Raising a lower bound with dressed operators: 4 electrons in 5 orbitals of ZnSH⁻

ZnSH⁻. It lies in the xy plane. Bond lengths in Å: Zn–S 2.25. We keep 4 electrons in 5 localized RHF/def2-SVP orbitals, and freeze the other 44. Filled in the mean field: 1 = σ(Zn–S), 2 = s(Zn). Empty: 3 = p(Zn), 4 = pz(Zn), 5 = σ*(Zn–S).

Let a_p and b_p remove an up and a down electron from orbital p, and E_pq = a_p†a_q + b_p†b_q. Then H = Σ h_pq E_pq + ½ Σ (pq|rs) (E_pq E_rs − δ_qr E_ps) is defined by these rounded integrals, with h_pq = h_qp and (pq|rs) = (qp|rs) = (rs|pq). Any others are set to zero. That can drop small repulsion integrals, apart from their mean field, which we add to h. With that and the rounding, this H is only a model of the active space. Energies are in millihartree.
h11 = −1416, h22 = −773, h33 = −659, h44 = −654, h55 = −588, h12 = −114, h15 = 36, h25 = −79, h35 = 6
(11|11) = 567, (11|22) = 214, (11|33) = 266, (11|44) = 272, (11|55) = 375, (22|22) = 287, (22|33) = 295, (22|44) = 294, (22|55) = 259, (33|33) = 355, (33|44) = 310, (33|55) = 293, (44|44) = 352, (44|55) = 295, (55|55) = 332
(12|12) = 5, (13|13) = 6, (14|14) = 6, (15|15) = 61, (23|23) = 62, (24|24) = 61, (25|25) = 36, (34|34) = 21, (35|35) = 24, (45|45) = 23
(11|12) = 22, (11|15) = −81, (11|25) = 51, (11|35) = −5, (22|15) = 29, (22|25) = −19, (22|35) = −3, (33|12) = 11, (33|15) = 29, (33|23) = 2, (33|25) = 9, (33|35) = −2, (44|12) = 11, (44|15) = 26, (44|25) = 9, (44|35) = −3, (55|12) = 14, (55|15) = −11, (55|25) = 20, (55|35) = −3
(12|15) = 4, (12|25) = 12, (13|15) = −2, (13|23) = 8, (13|35) = 10, (14|24) = 6, (14|45) = 8, (15|25) = −4, (23|35) = 16, (24|45) = 15

E₀ is the lowest energy of this finite-basis H for 4 electrons with total spin 0. ⟨H⟩ is linear in the moments γ_pq = ⟨E_pq⟩ and Γ(pq|rs) = ⟨E_pq E_rs⟩ − δ_qr γ_ps, the spin-free one- and two-electron reduced density matrices (RDMs). As H is real, we can take the state to be real, with γ_pq = γ_qp and Γ(pq|rs) = Γ(rs|pq) = Γ(qp|sr). Minimizing ⟨H⟩ over all values of the moments that meet a chosen set of necessary conditions is a semidefinite program, and gives a lower bound (the variational 2-RDM method, or bootstrap).

Our operators are the excitations E_pq, the triplet excitations M_pq = √6 b_p†a_q, the singlet pairs S_pq = b_q a_p + b_p a_q, the triplet pairs T_pq = √6 a_q a_p, the hole pairs S† and T†, and c_p = √2 a_p and c†. The square roots only clear fractions. Averaging a state over all directions of its spin leaves γ and Γ unchanged, so we always do so, for trial states too. Then γ and Γ determine the averages of our operators' products. Normal ordering gives
⟨E_pq†E_rs⟩ = δ_pr γ_qs + Γ(qp|rs)
⟨M_pq†M_rs⟩ = 3δ_pr γ_qs − Γ(qp|rs) − 2Γ(qs|rp)
⟨S_pq†S_rs⟩ = Γ(pr|qs) + Γ(ps|qr)
⟨T_pq†T_rs⟩ = Γ(pr|qs) − Γ(ps|qr)
For holes, add 2δ_pq w_rs + 2δ_rs w_pq − δ_ps w_rq − δ_rq w_ps to each Γ(pq|rs), where w = δ − γ.

The N-representability conditions that we impose are:
- Sum rules, two for the number of electrons and one for the total spin: Σ γ_pp = 4, Σ_r Γ(pq|rr) = 3γ_pq and Σ_r Γ(pr|rq) = 0.
- Box bounds: 0 ≤ γ_pp ≤ 2, 0 ≤ Γ(pp|qq) ≤ 4, and any other γ is within ±1 and Γ within ±2.
- ⟨A†A⟩ ≥ 0 for each single operator A above.
- The square O†O has ⟨O†O⟩ ≥ 0 for every real combination O of the operators in a chosen basis, so that their moment matrix ⟨A†B⟩ is positive semidefinite. It has a block for each type of operator, and the constant 1 counts as type E. Complete blocks give the P (S, T), Q (S†, T†) and G (E, M) conditions.

This H is small enough to diagonalize, so we do that first. To make a trial state, we take the main kets of the exact lowest state, and optimize and round their amplitudes. This trial state, which we don't normalize, gives an upper bound. In its kets, pq creates the singlet pair a_p†b_q† + a_q†b_p†, and pp creates a_p†b_p†.
ψ = 100|11 22⟩ − 11|11 33⟩ − 11|11 44⟩ − 4|22 55⟩ − 3|11 55⟩ − |12 55⟩
Its energy is U ≈ −2695.127, and its correlation energy, counted from its first ket, is 17.1. The orbitals hold 2.00, 1.95, 0.02, 0.02 and 0.01 electrons. By the gap we mean U minus the lower bound, and by a gain or loss a rise or fall of the lower bound. We also solve with complete blocks beforehand, and use that bound and E₀ to judge our progress and decide when to stop.

We start with the operators that act only within orbitals {1, 5}, {2, 3} or {4}:
Complete blocks: c, c†
Block E: 1, E11, E15, E22, E23, E32, E33, E44, E51, E55
Block M: M11, M15, M22, M23, M32, M33, M44, M51, M55
Block S: S11, S15, S22, S23, S33, S44, S55
Block S†: S11†, S15†, S22†, S23†, S33†, S44†, S55†
Block T: T15, T23
Block T†: T15†, T23†
The bound is then −3495.

The solver's cost grows with the size of the moment matrix, so here we add dressed operators: fixed combinations of up to 4 terms, each of which takes only one row. To find candidates, we take the matrix that each block would have if it were complete, as 1 − θ times its value at the minimizer plus θ times its value in ψ. We search it for small submatrices with a negative eigenvalue, and round the lowest eigenvectors of the most promising. There are three ways to use each: imposing only its own square, adding it to the basis as one operator, so that it can mix with the others in its block, and adding each of its terms separately. Each way includes the one before. At each step we try each candidate as one operator, and keep the one that gains most. Afterwards we compare the three ways for the winner and a random sample of the others. Choices are made before rounding, and ties or very near ties are broken arbitrarily. Gains, losses and computed bounds follow from the rounded gaps, so a very small gain or loss shows as zero. Moments, matrix entries, weights and other diagnostics are each rounded from unrounded values, so they can disagree in the last digits, or show as zero when small. Numbers are computed in floating point unless they are called proved. Proved bounds are rounded outwards, and the windows between them come from the printed numbers, as do percentages. By the minimizer we mean the optimal moments, taken near their analytic centre if they aren't unique.

The dual solution is a certificate: it writes ⟨H⟩ as the bound plus nonnegative terms, such as weighted squares. A term's slack is its value in ψ, so the slacks add up to the gap and show where the bound, or ψ, falls short. In a tight certificate, an operator's square can therefore have a large weight only if the operator nearly annihilates ψ. A certificate's split into squares isn't unique, so squares that we quote in different places can come from different splits.

Step 1. The gap is 800. We try 15 candidates, and show 6.
Slack in each block or other part of the certificate, leaving out any that rounds to zero: box bounds 776, S 3, S† 1, c 15, c† 5.
Terms with most slack, taking at most one from each block: 84(2 + Γ(11|25)) has 168; 78(2 − Γ(22|25)) has 156.
The off-diagonal moments that lower the minimizer's energy most, relative to ψ, are Γ(11|25) = −2 (0.00 in ψ; coefficient 102 in ⟨H⟩, counting every term with this moment), Γ(11|12) = −2 (0.00 in ψ; coefficient 44 in ⟨H⟩) and Γ(22|25) = 2 (0.00 in ψ; coefficient −38 in ⟨H⟩).
The minimizer has Γ(12|51) = 2 (0.00 in ψ; coefficient 8 in ⟨H⟩), γ22 = 1.92, γ25 = 0.28, γ55 = 0.04, Γ(12|21) = −1.91 and Γ(15|51) = −0.02. For O = E12 − E15,
⟨O†O⟩ = [γ22 + Γ(12|21)] + [γ55 + Γ(15|51)] − 2[γ25 + Γ(12|51)] = 0.01 + 0.02 − 4.56 = −4.53, against 0.01 in ψ.
θ | O | ⟨O†O⟩ | in ψ | gain from its square | as one operator | as separate terms
0 | E12 − E15 | −4.5 | 0.01 | 34 | 146 | 146
0 | E25 + 0.7 E11 − 0.7 E22 | −5.9 | 0.05 | 337 | 413 | 413
0 | M11 − M12 | −12 | <0.1 | 21 | 228 | 228
0.7 | M11 − M12 − M22 − 0.9 M21 | −46 | 0.1 | 64 | 139 | 232
0 | S25 + 0.9 S33 + 0.9 S44 + 0.8 S12 | −25 | 1.4 | 124 | 280 | 415
0 | T12† + T15† | −10 | 0 | 93 | 93 | 93
We keep E25 + 0.7 E11 − 0.7 E22. To see why E22 and E11 go together, note that E22|11 22⟩ = E11|11 22⟩. So this ket of ψ is annihilated by E22 − E11. Its square averages to 0.10 in ψ, against 3.9 for E22 alone.

Step 2. The gap is 387. We try 17 candidates, and show 6.
Slack by part: box bounds 380, single operators 1, E 2, S 2, c† 2.
Terms with most slack: 36(2 − Γ(12|22)) has 73; 32(2 + Γ(23|53)) has 64; 30(2 + Γ(24|54)) has 60.
Off the diagonal, the energy is lowered most by Γ(11|12) = −2 (0.00 in ψ; coefficient 44 in ⟨H⟩), Γ(23|35) = −2 (0.00 in ψ; coefficient 32 in ⟨H⟩), Γ(23|53) = −2 (0.00 in ψ; coefficient 32 in ⟨H⟩) and Γ(24|54) = −2 (0.00 in ψ; coefficient 30 in ⟨H⟩).
The minimizer has Γ(33|35) = −2 (0.00 in ψ; coefficient −4 in ⟨H⟩) and Γ(13|51) = 2 (0.00 in ψ; coefficient −4 in ⟨H⟩). For A = M11, B = M33, C = M35 and D = M53,
⟨A†A⟩ = 3γ11 − 3Γ(11|11) = 0.00
⟨A†B⟩ = −Γ(11|33) − 2Γ(13|31) = 0.00, ⟨B†B⟩ = 3γ33 − 3Γ(33|33) = 0.00
⟨A†C⟩ = −Γ(11|35) − 2Γ(13|51) = −6, ⟨B†C⟩ = 3γ35 − 3Γ(33|35) = 6.07, ⟨C†C⟩ = 3γ55 − 2Γ(33|55) − Γ(35|53) = 0.05
⟨A†D⟩ = −Γ(11|35) − 2Γ(13|51) = −6, ⟨B†D⟩ = −3Γ(33|35) = 6, ⟨C†D⟩ = −3Γ(35|35) = −0.05, ⟨D†D⟩ = 3γ33 − 2Γ(33|55) − Γ(35|53) = 0.12
So O = A − B + C + D has ⟨O†O⟩ = −48, against less than 0.1 in ψ.
θ | O | ⟨O†O⟩ | in ψ | gain from its square | as one operator | as separate terms
0 | M11 − M12 | −12 | <0.1 | 20 | 165 | 165
0 | M11 − M33 + M35 + M53 | −48 | <0.1 | 8 | 85 | 86
0.7 | S25 + 0.8 S33 + 0.8 S44 + 0.5 S12 | −19 | 0.6 | 162 | 217 | 287
0 | S11† + 0.9 S12† + 0.9 S25† + 0.6 S33† | −22 | 1.5 | 52 | 207 | 325
0.7 | S11† + 0.8 S12† + 0.8 S25† + 0.3 S33† | −16 | 0.4 | 43 | 207 | 325
0 | T23 − 0.8 T13 + 0.6 T35 | −7.2 | 0.05 | 12 | 13 | 13
We keep S25 + 0.8 S33 + 0.8 S44 + 0.5 S12. Since S44 takes an electron from the nearly empty pz(Zn), it nearly annihilates ψ, and its square averages to only 0.047 there.

Step 3. The gap is 169.7. We try 18 candidates, and show 5.
Off the diagonal, the energy is lowered most by Γ(11|12) = −2 (0.00 in ψ; coefficient 44 in ⟨H⟩), Γ(23|35) = −2 (0.00 in ψ; coefficient 32 in ⟨H⟩) and Γ(24|54) = −1.10 (0.00 in ψ; coefficient 30 in ⟨H⟩).
The minimizer has Γ(11|35) = 2 (0.00 in ψ; coefficient −10 in ⟨H⟩), Γ(13|51) = 2 (0.00 in ψ; coefficient −4 in ⟨H⟩), Γ(11|33) = 0.08, Γ(11|55) = 0.01, Γ(13|31) = −0.04 and Γ(15|51) = 0.01. For O = S13 − S15,
⟨O†O⟩ = [Γ(11|33) + Γ(13|31)] + [Γ(11|55) + Γ(15|51)] − 2[Γ(11|35) + Γ(13|51)] = 0.04 + 0.02 − 8.00 = −7.94, against 0.03 in ψ.
θ | O | ⟨O†O⟩ | in ψ | gain from its square | as one operator | as separate terms
0 | M11 − M12 | −12 | <0.1 | 11.2 | 120.7 | 120.7
0 | M11 + M25 | −7.3 | 0.01 | 45.2 | 56.9 | 56.9
0 | S13 − S15 | −7.9 | 0.03 | 15.9 | 15.9 | 15.9
0 | S12† + 0.6 S11† − 0.6 S22† − 0.4 S44† | −12 | 0.5 | 24.0 | 115.7 | 115.7
0 | T23† − 0.9 T13† + 0.3 T35† | −5.0 | 0.62 | 5.5 | 5.7 | 6.8
We keep M11 − M12. Since M12 puts an electron into the nearly full σ(Zn–S), it nearly annihilates ψ, and its square averages to only 0.0093 there.

Step 4. The gap is 49.0. We try 14 candidates, and show 6.
Terms with most slack: 4.0(2 − Γ(11|35)) has 8; 4.0(2 − Γ(13|15)) has 8.
The minimizer has Γ(13|51) = 2 (0.00 in ψ; coefficient −4 in ⟨H⟩), γ33 = 0.04, γ35 = 0.03, γ55 = 0.02, Γ(13|31) = −0.04 and Γ(15|51) = 0.00. For O = E13 − E15,
⟨O†O⟩ = [γ33 + Γ(13|31)] + [γ55 + Γ(15|51)] − 2[γ35 + Γ(13|51)] = 0.00 + 0.02 − 4.06 = −4.04, against less than 0.01 in ψ.
θ | O | ⟨O†O⟩ | in ψ | gain from its square | as one operator | as separate terms
0 | E13 − E15 | −4.0 | <0.01 | 8.0 | 19.6 | 19.6
0 | E12 + E21 − E33 + E44 | −15 | 0.2 | 3.8 | 4.6 | 7.2
0 | M11 − M33 + M35 + M53 | −48 | <0.1 | 8.0 | 16.0 | 20.2
0 | M13 + M15 | −12 | <0.1 | 11.8 | 23.2 | 23.2
0 | S13 − S15 | −8.0 | 0.03 | 15.9 | 19.9 | 19.9
0 | S13† − S15† | −7.9 | <0.01 | 15.8 | 19.6 | 19.6
We keep M13 + M15.

Step 5. The gap is 25.79. We try 16 candidates, and show 5.
Terms with most slack: 3.0(2 − Γ(14|24)) has 6; 2.0(2 − Γ(13|51)) has 4.0.
The minimizer has Γ(33|35) = −2 (0.00 in ψ; coefficient −4 in ⟨H⟩) and Γ(35|44) = 1.63 (0.00 in ψ; coefficient −6 in ⟨H⟩). For A = E33, B = E35, C = E53 and D = E44,
⟨A†A⟩ = γ33 + Γ(33|33) = 0.09
⟨A†B⟩ = γ35 + Γ(33|35) = −1.97, ⟨B†B⟩ = γ55 + Γ(35|53) = 0.00
⟨A†C⟩ = Γ(33|35) = −2, ⟨B†C⟩ = Γ(35|35) = 0.02, ⟨C†C⟩ = γ33 + Γ(35|53) = 0.03
⟨A†D⟩ = Γ(33|44) = 0.00, ⟨B†D⟩ = Γ(35|44) = 1.63, ⟨C†D⟩ = Γ(35|44) = 1.63, ⟨D†D⟩ = γ44 + Γ(44|44) = 0.07
So O = A + 0.9B + 0.9C − 0.8D has ⟨O†O⟩ = −12, against 0.1 in ψ.
θ | O | ⟨O†O⟩ | in ψ | gain from its square | as one operator | as separate terms
0 | E33 + 0.9 E35 + 0.9 E53 − 0.8 E44 | −12 | 0.1 | 4.90 | 11.94 | 12.25
0 | M33 − 0.9 M35 − 0.8 M53 − 0.7 M55 | −30 | <0.1 | 3.17 | 12.23 | 12.52
0 | M25 − M33 | −8.0 | 0.01 | 3.99 | 6.53 | 6.53
0 | S23 + S35 | −4.0 | 0 | 4.02 | 8.17 | 8.17
0.7 | S12† − 0.5 S25† − 0.3 S44† | −2.6 | 0.37 | 5.27 | 8.22 | 8.42
We keep M33 − 0.9 M35 − 0.8 M53 − 0.7 M55.

Step 6. The gap is 13.56. We try 22 candidates, and show 5.
Terms with most slack: 3.0(2 − Γ(14|24)) has 6.0; the square of c1† + 0.4 c2† + … with weight 189 has 1.9.
The minimizer has Γ(14|24) = 2 (0.00 in ψ; coefficient 12 in ⟨H⟩). For A = S12†, B = S44† and C = S25†,
⟨A†A⟩ = 2 − γ11 − γ22 + Γ(11|22) + Γ(12|21) = 0.01
⟨A†B⟩ = 2Γ(14|24) = 4, ⟨B†B⟩ = 4 − 4γ44 + 2Γ(44|44) = 3.93
⟨A†C⟩ = −γ15 + Γ(12|25) + Γ(15|22) = 0.00, ⟨B†C⟩ = 2Γ(24|54) = −2.05, ⟨C†C⟩ = 2 − γ22 − γ55 + Γ(22|55) + Γ(25|52) = 0.07
So O = A − 0.7B − 0.5C has ⟨O†O⟩ = −5.1, against 1.9 in ψ.
θ | O | ⟨O†O⟩ | in ψ | gain from its square | as one operator | as separate terms
0.7 | M24 − M45 | −6.0 | 0.09 | 5.97 | 5.97 | 5.98
0.7 | S25 + S44 | −4.0 | 0.05 | 6.02 | 6.49 | 6.49
0 | S12† − 0.7 S44† − 0.5 S25† | −5.1 | 1.9 | 4.35 | 8.49 | 8.67
0.7 | S12† − 0.3 S44† | −2.0 | 0.36 | 5.08 | 7.46 | 7.46
0 | T34 − 0.9 T14 | −0.83 | 0.057 | 0.02 | 0.02 | 0.02
We keep S12† − 0.7 S44† − 0.5 S25†.

If a square averages to −v at the minimizer, forcing it up to zero should raise the bound by about kv²/2, where k is its stiffness. A new operator often gains more than that, since it allows other squares too. One extra solve gives the stiffness of every square: 1/k = gᵀ(∇²Φ)⁻¹g, where g is the gradient of that average with respect to the independent moments, and Φ = −μ Σ log det is the interior-point solver's barrier, summed over the blocks and scalar inequalities, at the central path's point with μ = gap/200. These estimates can be a poor guide, so we leave them out at steps where box bounds account for much of the gap, and out of a step's table if that has an estimate far above the gap.

Step 7. The gap is 5.07. We try 19 candidates, and show 6.
Slack by part: E 1.0, M 0.8, S 1.3, S† 1.9, c 0.1.
The minimizer has Γ(24|54) = −0.078 (0.00 in ψ; coefficient 30 in ⟨H⟩), γ44 = 0.04, γ55 = 0.01, Γ(22|44) = 0, Γ(24|42) = 0, Γ(44|55) = 0.00 and Γ(45|54) = 0.00. For O = M45 − 0.9 M24,
⟨O†O⟩ = [3γ55 − 2Γ(44|55) − Γ(45|54)] + 0.81[3γ44 − 2Γ(22|44) − Γ(24|42)] + 5.4Γ(24|54) = 0.03 + 0.10 − 0.42 = −0.29, against 0.073 in ψ.
θ | O | ⟨O†O⟩ | in ψ | k | kv²/2 | gain from its square | as one operator | as separate terms
0.7 | M15 + 0.7 M35 − 0.6 M53 | −1.7 | 0.06 | 0.010 | 0.01 | 0.02 | 0.99 | 0.99
0 | M45 − 0.9 M24 | −0.29 | 0.073 | 32 | 1.3 | 1.14 | 1.14 | 1.20
0 | S13 + S55 | −1.0 | 0.03 | 0.035 | 0.02 | 0.02 | 0.27 | 0.27
0 | S25 + 0.8 S44 | −0.20 | 0.033 | 91 | 1.8 | 1.36 | 3.23 | 3.23
0 | T15† + 0.2 T23† − 0.1 T35† | −0.091 | 0.062 | 1.9 | 0.01 | 0.01 | 0.02 | 0.02
0.7 | T15† − 0.04 T35† | −0.048 | 0.0095 | 12 | 0.01 | 0.02 | 0.02 | 0.02
We keep S25 + 0.8 S44.

Step 8. The gap is 1.838. We try 22 candidates, and show 4.
Slack by part: E 0.47, M 0.27, S 0.52, S† 0.58.
The minimizer has Γ(13|55) = 0.14 (0.00 in ψ; coefficient 0 in ⟨H⟩), Γ(15|53) = −0.07 (0.00 in ψ; coefficient 0 in ⟨H⟩), Γ(11|55) = 0.01, Γ(15|51) = 0.00, Γ(33|55) = 0.01 and Γ(35|53) = 0.00. For O = T15 − T35,
⟨O†O⟩ = [Γ(11|55) − Γ(15|51)] + [Γ(33|55) − Γ(35|53)] − 2[Γ(13|55) − Γ(15|53)] = 0.01 + 0.01 − 0.42 = −0.40, against 0.006 in ψ.
θ | O | ⟨O†O⟩ | in ψ | k | kv²/2 | gain from its square | as one operator | as separate terms
0 | M22 + 0.8 M25 | −0.077 | 0.0043 | 100 | 0.30 | 0.206 | 0.334 | 0.334
0.7 | S11† + 0.7 S13† + 0.05 S55† | −0.011 | 0.0022 | 28 | 0.002 | 0.002 | 0.218 | 0.218
0 | T15 − T35 | −0.40 | 0.006 | 0.020 | 0.002 | 0.002 | 0.040 | 0.040
0.7 | T15† + 0.5 T12† − 0.4 T13† | −0.015 | 0.0016 | 1600 | 0.18 | 0.218 | 0.253 | 0.254
We keep M22 + 0.8 M25.

Step 9. The gap is 1.504. We try 21 candidates, and show 6.
Terms with most slack: the square of S22† + 0.45 S12† − 0.23 S15† − 0.23 S25† + … with weight 75 has 0.43; the square of S55 − 0.78 S25 + 0.22 S15 + 0.09 S23 + … with weight 63 has 0.24.
The minimizer has Γ(15|35) = −0.16 (0.00 in ψ; coefficient 0 in ⟨H⟩) and Γ(11|13) = −0.013 (0.000 in ψ; coefficient 0 in ⟨H⟩). For A = S13†, B = S11†, C = S35† and D = S55†,
⟨A†A⟩ = 2 − γ11 − γ33 + Γ(11|33) + Γ(13|31) = 0.001
⟨A†B⟩ = −2γ13 + 2Γ(11|13) = −0.001, ⟨B†B⟩ = 4 − 4γ11 + 2Γ(11|11) = 0.009
⟨A†C⟩ = −γ15 + Γ(13|35) + Γ(15|33) = −0.01, ⟨B†C⟩ = 2Γ(13|15) = 0.17, ⟨C†C⟩ = 2 − γ33 − γ55 + Γ(33|55) + Γ(35|53) = 1.97
⟨A†D⟩ = 2Γ(15|35) = −0.31, ⟨B†D⟩ = 2Γ(15|15) = −0.18, ⟨C†D⟩ = −2γ35 + 2Γ(35|55) = −0.01, ⟨D†D⟩ = 4 − 4γ55 + 2Γ(55|55) = 3.98
So O = A + 0.8B − 0.1C + 0.1D has ⟨O†O⟩ = −0.051, against 0.042 in ψ.
θ | O | ⟨O†O⟩ | in ψ | k | kv²/2 | gain from its square | as one operator | as separate terms
0.7 | E13 − 0.7 E55 + 0.5 E44 | −0.63 | 0.017 | 0.028 | 0.006 | 0.006 | 0.008 | 0.008
0 | S13 + S55 | −0.58 | 0.034 | 0.031 | 0.005 | 0.006 | 0.015 | 0.015
0 | S13† + 0.8 S11† − 0.1 S35† + 0.1 S55† | −0.051 | 0.042 | 3.1 | 0.004 | 0.005 | 0.258 | 0.325
0.7 | S11† + 0.8 S13† + 0.06 S55† − 0.03 S35† | −0.037 | 0.0058 | 14 | 0.010 | 0.010 | 0.181 | 0.325
0.7 | S11† + S13† + 0.06 S55† | −0.036 | 0.0052 | 8.7 | 0.006 | 0.006 | 0.168 | 0.168
0.7 | T15† − 0.02 T35† | −0.016 | 0.0024 | 40 | 0.005 | 0.005 | 0.006 | 0.006
We keep S13† + 0.8 S11† − 0.1 S35† + 0.1 S55†.

Step 10. The gap is 1.246. We try 19 candidates, and show 5.
Slack by part: E 0.21, M 0.19, S 0.27, S† 0.58.
The minimizer has Γ(15|35) = 0.043 (0.00 in ψ; coefficient 0 in ⟨H⟩), Γ(14|34) = −0.036 (0.00 in ψ; coefficient 0 in ⟨H⟩), Γ(11|33) = 0.05, Γ(13|31) = −0.03, Γ(44|44) = 0.03, Γ(45|45) = 0.01 and Γ(55|55) = 0.01. For O = S13 − 0.9 S55 + 0.6 S44,
⟨O†O⟩ = [Γ(11|33) + Γ(13|31)] + 1.62Γ(55|55) + 0.72Γ(44|44) − 3.6Γ(15|35) + 2.4Γ(14|34) − 2.16Γ(45|45) = 0.02 + 0.02 + 0.02 − 0.15 − 0.09 − 0.02 = −0.20, against 0.035 in ψ.
θ | O | ⟨O†O⟩ | in ψ | k | kv²/2 | gain from its square | as one operator | as separate terms
0.7 | E13 + 0.8 E55 | −0.11 | 0.007 | 8.3 | 0.050 | 0.042 | 0.051 | 0.051
0.7 | M15 − 0.6 M35 + 0.2 M53 − 0.04 M51 | −0.17 | 0.014 | 3.1 | 0.045 | 0.042 | 0.067 | 0.067
0 | S13 − 0.9 S55 + 0.6 S44 | −0.20 | 0.035 | 0.053 | 0.001 | 0.000 | 0.051 | 0.051
0.7 | S55 − 0.9 S13 − 0.5 S44 | −0.19 | 0.029 | 0.093 | 0.002 | 0.000 | 0.051 | 0.051
0 | S12† + 0.8 S22† + 0.1 S33† + 0.1 S44† | −0.0081 | 0.0040 | 5000 | 0.16 | 0.153 | 0.399 | 0.399
We keep S12† + 0.8 S22† + 0.1 S33† + 0.1 S44†. Note that S22†|11 44⟩ = S44†|11 22⟩. These kets have amplitudes −11 and 100 in ψ, so they cancel in S22† + 0.11 S44†. Its square averages to 0.051 in ψ, against 0.10 for S22† alone.

With 10 dressed operators, the bound is −2695.974 and the gap is 0.847. We stop here, because the gap meets our target of 0.850. We did try 18 more candidates, which would have gained up to 0.111, but we leave them out. The operators' squares alone would leave a gap of 266.3, and their separate terms (12 new operators) would leave 0.749.
For comparison, a greedy search with up to 10 plain operators picks these, with the gap after each: E25 → 387; S12† → 202.7; S25 → 51.4; E13 → 27.58; E35 → 11.60; M12 → 3.86; M25 → 1.719; S25† → 1.291; S35† → 1.052; S12 → 0.830.

Completing every block, which gives all of P, Q and G, would leave a gap of 0.496. Adding the T1 and T2 conditions as well, ⟨O†O + OO†⟩ ≥ 0 for every cubic O, would leave 0.271.

The sum-of-squares certificate for the conditions that we chose, rounded to rational numbers and verified in exact arithmetic, proves E₀ ≥ −2695.975. These are some of its main squares:
weight | operator | slack
160 | S55 − 0.19 S25 + 0.13 S15 + 0.05 S22 + … | 0.14
121 | S11† − 0.12 S15† − 0.1 S12† + 0.06 S13† + … | 0.09
87 | S44 + 0.1 S22 + 0.08 S25 + 0.05 S23 + … | 0.02
77 | S15† + 0.14 S22† − 0.08 S13† + 0.07 S25† + … | 0.05
67 | S33 + 0.13 S25 + 0.13 S22 + 0.1 S44 + … | 0.03
8.5 | M23 + 0.13 M11 − 0.13 M12 + 0.12 M13 + … | 0.01
Note that S55|11 55⟩ = S22|11 22⟩. These kets have amplitudes −3 and 100 in ψ, so they cancel in S55 + 0.03 S22. Its square averages to 0.0070 in ψ, against 0.011 for S55 alone.

With the trial state, we have proved −2695.975 ≤ E₀ ≤ −2695.126, a window of 0.849, or 5.0% of ψ's correlation energy. Our earlier diagonalization gave E₀ ≈ −2695.398, so the lower bound is off by 0.577 and the upper by 0.272.